Density-matrix bounds for PtCl as its bond stretches, (11e, 7o)

The bond length is set to r = 2.2, 2.6, 3.2, 3.7, 4.4 and 5.5 Å. At each point H is the Coulomb Hamiltonian of 11 electrons in the 7 natural orbitals of a ²A₁ CASSCF/def2-SVP (core potential on Pt) solution, with 12 inner orbitals (6 a₁, 3 b₁, 3 b₂) kept full. This finite model is defined by its integrals in double precision, and its lower bounds say nothing about the continuum.

Orbitals at 2.2 Å (C2v labels; main atomic weights):
1 (a₁), 2 (a₂): Pt 5dδ
3 (b₁), 4 (b₂): π*; Pt 5d 83%, Cl 3p 17%
5 (a₁): σ; Cl 3p 76%, Pt 5d 16%
6 (a₁): σ on Pt; Pt 5d 71%, Pt 6s 21%
7 (a₁): σ*; Pt 6s 61%, Cl 3p 15%, non-valence 11%

E(r) is H's lowest doublet eigenvalue, in millihartree (mEh) from −577.771 hartree. The correlation energy will mean its depth below Φ, the high-spin determinant of these orbitals with most weight in that state. How do the lower bounds hold up along this path, and what do they prove about its shape?

Energy bounds are rounded outwards (lower ones down, upper ones up). The gaps and percentages that follow come from the printed numbers, and are rounded up where marked ≤.

⟨H⟩ is linear in the one- and two-electron density matrices (the moments), so its minimum under conditions that every state obeys is a lower bound, here certified in interval arithmetic. The minimizing moments are called the optimum. With annihilators a, occupations n = a†a and their total N, ⟨B†B⟩ ≥ 0 for any linear combination B of monomials aa (D), a†a† (Q) or a†a (G). For aaa (T1) or a†aa (T2), the three-electron terms cancel in ⟨B†B + BB†⟩ ≥ 0. With S_z = S = 1/2, the sum rules are ⟨X(N↑ − 6)⟩ = ⟨X(N↓ − 5)⟩ = ⟨XS₊⟩ = 0 for X = 1 or a†a.

Full CI gives the trial state Ψ (²A₁), which is numerically exact, so the gaps below are the lower bounds' own slack.
r | natural occupations | weight of Φ | correlation energy | E ≤
2.2 Å | 2.00 2.00 2.00 2.00 1.97 1.00 0.03 | 0.98 | 13.3 | −13.503
2.6 Å | 2.00 2.00 2.00 2.00 1.96 1.01 0.05 | 0.97 | 16.5 | −5.144
3.2 Å | 2.00 2.00 1.99 1.99 1.83 1.01 0.18 | 0.90 | 35.7 | 38.500
3.7 Å | 2.00 2.00 2.00 2.00 1.48 1.00 0.53 | 0.69 | 78.3 | 57.323
4.4 Å | 2.00 2.00 2.00 2.00 1.16 1.00 0.84 | 0.47 | 128 | 63.173
5.5 Å | 2.00 2.00 2.00 2.00 1.03 1.00 0.97 | 0.39 | 161 | 64.246
At 4.4 Å and 5.5 Å, Φ is a poor reference. It may lie well above the Hartree–Fock determinant, which would make the relative gaps there look smaller.

Lower bounds, with each gap as a share of the correlation energy:
r | DQ | DQG | DQG+T1 | DQG+T1+T2
2.2 Å | −17.12 (27%) | −13.562 (0.44%) | −13.530 (0.20%) | −13.504 (≤ 0.0076%)
2.6 Å | −7.36 (13%) | −5.228 (0.51%) | −5.169 (0.15%) | −5.145 (≤ 0.0061%)
3.2 Å | 26.13 (35%) | 38.382 (0.33%) | 38.478 (0.062%) | 38.499 (≤ 0.0029%)
3.7 Å | 10.1 (60%) | 57.221 (0.13%) | 57.318 (0.0064%) | 57.322 (≤ 0.0013%)
4.4 Å | 4.2 (46%) | 63.162 (0.0086%) | 63.168 (0.0039%) | 63.172 (≤ 0.00079%)
5.5 Å | −5.6 (43%) | 64.245 (≤ 0.00063%) | 64.245 (≤ 0.00063%) | 64.245 (≤ 0.00063%)
mean seconds | 0.1 | 0.2 | 0.4 | 2.8

Next is the DQG optimum, uncertified. An eigenvalue is the least value of a condition's mean square over B with coefficients of norm 1 (– if above −10⁻⁵). Points where its gap is at most 0.002 mEh are left out.
r | DQG gap | largest difference from Ψ's occupations | T1 eigenvalue | T2 eigenvalue | gap closed by T1
2.2 Å | 0.059 | 0.012 | −0.00053 | −0.0013 | 54%
2.6 Å | 0.084 | 0.0089 | −0.00091 | −0.0024 | 70%
3.2 Å | 0.118 | 0.0087 | −0.0018 | −0.0028 | 81%
3.7 Å | 0.102 | 0.011 | −0.0027 | −0.0028 | 95%
4.4 Å | 0.011 | 0.0008 | −0.00013 | −0.00009 | 55%

At 2.2 Å, Ψ has the leading weights |2222210⟩ 0.983, |2222012⟩ 0.0090, |2222111⟩ 0.0032 (digits are occupations of that point's natural orbitals, in order). The DQG optimum violates T2, for example on orbitals 5 [σ], 6 [σ on Pt] and 7 [σ*]. Take B₁ = a†₆↑a₇↓a₅↓ and B₂ = a†₅↑a₇↓a₅↓ (braces are anticommutators).
rounded mean of | Ψ | DQG
{B₁†, B₁} = n₅↓(1−n₆↑)n₇↓ + (1−n₅↓)n₆↑(1−n₇↓) = n₆↑ − n₅↓n₆↑ + n₅↓n₇↓ − n₆↑n₇↓ | 0.0023 | 0.0018
{B₂†, B₂} = (1−n₅↑)n₅↓n₇↓ + n₅↑(1−n₅↓)(1−n₇↓) | 0.0022 | 0.0016
{B₁†, B₂} = −[n₅↓n₇↓ − (1−n₅↓)(1−n₇↓)]a†₅↑a₆↑ = (1 − n₅↓ − n₇↓)a†₅↑a₆↑ | 0.0022 | 0.0022
In the last column the cross term's size exceeds the Cauchy–Schwarz limit √(0.0018×0.0016) = 0.0017. For B = B₁ − B₂, ⟨B†B + BB†⟩ = 0.0018 + 0.0016 − 2×0.0022 = −0.0010, against 0.0001 in Ψ. Alone, this 2×2 block gives E ≥ −13.533, closing 49% of the gap.

That optimum also violates T1, for example on orbitals 3, 4 [π*], 5 [σ] and 7 [σ*]. Take B₁ = a₅↓a₄↓a₄↑, B₂ = a₅↓a₃↓a₃↑ and B₃ = a₇↓a₇↑a₅↓.
rounded mean of | Ψ | DQG
{B₁†, B₁} = n₄↑n₄↓n₅↓ + (1−n₄↑)(1−n₄↓)(1−n₅↓) = 1 − n₄↑ − n₄↓ − n₅↓ + n₄↑n₄↓ + n₄↑n₅↓ + n₄↓n₅↓ | 0.98516 | 0.98487
{B₂†, B₂} = n₃↑n₃↓n₅↓ + (1−n₃↑)(1−n₃↓)(1−n₅↓) | 0.98516 | 0.98487
{B₃†, B₃} = n₅↓n₇↑n₇↓ + (1−n₅↓)(1−n₇↑)(1−n₇↓) | 0.00169 | 0.00143
{B₁†, B₂} = [n₅↓ + (1−n₅↓)]a†₄↑a†₄↓a₃↓a₃↑ = a†₄↑a†₄↓a₃↓a₃↑ | 0.00085 | 0.00083
{B₁†, B₃} = [n₅↓ + (1−n₅↓)]a†₄↑a†₄↓a₇↓a₇↑ = a†₄↑a†₄↓a₇↓a₇↑ | −0.02643 | −0.02769
{B₂†, B₃} = [n₅↓ + (1−n₅↓)]a†₃↑a†₃↓a₇↓a₇↑ = a†₃↑a†₃↓a₇↓a₇↑ | −0.02643 | −0.02769
For B = B₁ + B₂ + 31B₃, the last column gives ⟨B†B + BB†⟩ = 0.98487 + 0.98487 + 961×0.00143 + 2×0.00083 − 62×0.02769 − 62×0.02769 = −0.08793, against 0.31879 in Ψ. Alone, this 3×3 block gains next to nothing.

At 3.2 Å, where the DQG gap is largest in mEh, Ψ has the leading weights |2222210⟩ 0.897, |2222012⟩ 0.074, |2222111⟩ 0.014. The DQG optimum violates T2, for example on orbitals 5 [σ], 6 [Pt 5dσ] and 7 [σ*]. Take B₁ = a†₅↑a₇↓a₆↓, B₂ = a†₅↑a₇↓a₅↓ and B₃ = a†₅↑a₆↓a₅↓.
rounded mean of | Ψ | DQG
{B₁†, B₁} = (1−n₅↑)n₆↓n₇↓ + n₅↑(1−n₆↓)(1−n₇↓) = n₅↑ − n₅↑n₆↓ − n₅↑n₇↓ + n₆↓n₇↓ | 0.8972 | 0.8938
{B₂†, B₂} = (1−n₅↑)n₅↓n₇↓ + n₅↑(1−n₅↓)(1−n₇↓) | 0.0094 | 0.0087
{B₃†, B₃} = (1−n₅↑)n₅↓n₆↓ + n₅↑(1−n₅↓)(1−n₆↓) | 0.0066 | 0.0063
{B₁†, B₂} = [(1−n₅↑)n₇↓ − n₅↑(1−n₇↓)]a†₆↓a₅↓ = −(n₅↑ − n₇↓)a†₆↓a₅↓ | 0.0099 | 0.0089
{B₁†, B₃} = −[(1−n₅↑)n₆↓ − n₅↑(1−n₆↓)]a†₇↓a₅↓ = (n₅↑ − n₆↓)a†₇↓a₅↓ | −0.0474 | −0.0494
{B₂†, B₃} = [(1−n₅↑)n₅↓ − n₅↑(1−n₅↓)]a†₇↓a₆↓ = −(n₅↑ − n₅↓)a†₇↓a₆↓ | 0.0056 | 0.0060
For B = B₁ − 8B₂ + 12B₃, the last column gives ⟨B†B + BB†⟩ = 0.8938 + 64×0.0087 + 144×0.0063 − 16×0.0089 − 24×0.0494 − 192×0.0060 = −0.1222, against 0.0780 in Ψ. Alone, this 3×3 block gives E ≥ 38.385, closing 2.5% of the gap.

That optimum also violates T1, for example on orbitals 3, 4 [Pt 5dδ], 5 [σ] and 7 [σ*]. Take B₁ = a₅↓a₄↓a₄↑, B₂ = a₅↓a₃↓a₃↑ and B₃ = a₇↓a₇↑a₅↓.
rounded mean of | Ψ | DQG
{B₁†, B₁} = n₄↑n₄↓n₅↓ + (1−n₄↑)(1−n₄↓)(1−n₅↓) = 1 − n₄↑ − n₄↓ − n₅↓ + n₄↑n₄↓ + n₄↑n₅↓ + n₄↓n₅↓ | 0.90367 | 0.90099
{B₂†, B₂} = n₃↑n₃↓n₅↓ + (1−n₃↑)(1−n₃↓)(1−n₅↓) | 0.90367 | 0.90099
{B₃†, B₃} = n₅↓n₇↑n₇↓ + (1−n₅↓)(1−n₇↑)(1−n₇↓) | 0.00128 | 0.00060
{B₁†, B₂} = [n₅↓ + (1−n₅↓)]a†₄↑a†₄↓a₃↓a₃↑ = a†₄↑a†₄↓a₃↓a₃↑ | 0.00270 | 0.00281
{B₁†, B₃} = [n₅↓ + (1−n₅↓)]a†₄↑a†₄↓a₇↓a₇↑ = a†₄↑a†₄↓a₇↓a₇↑ | −0.01554 | −0.01954
{B₂†, B₃} = [n₅↓ + (1−n₅↓)]a†₃↑a†₃↓a₇↓a₇↑ = a†₃↑a†₃↓a₇↓a₇↑ | −0.01554 | −0.01954
For B = B₁ + B₂ + 35B₃, the last column gives ⟨B†B + BB†⟩ = 0.90099 + 0.90099 + 1225×0.00060 + 2×0.00281 − 70×0.01954 − 70×0.01954 = −0.19300, against 1.20514 in Ψ. Alone, this 3×3 block gains next to nothing.

One point's lower bound and another's upper bound enclose E(5.5 Å) − E(2.2 Å), which the trial energies put at 77.749.
conditions | at least | at most | width over that
DQG | 64.245 − (−13.503) = 77.748 | 64.246 − (−13.562) = 77.808 | 0.077%
DQG+T1 | 64.245 − (−13.503) = 77.748 | 64.246 − (−13.530) = 77.776 | 0.036%
DQG+T1+T2 | 64.245 − (−13.503) = 77.748 | 64.246 − (−13.504) = 77.75 | 0.0026%
DQ proves that 2.2 Å is the lowest of these points in this orbital space.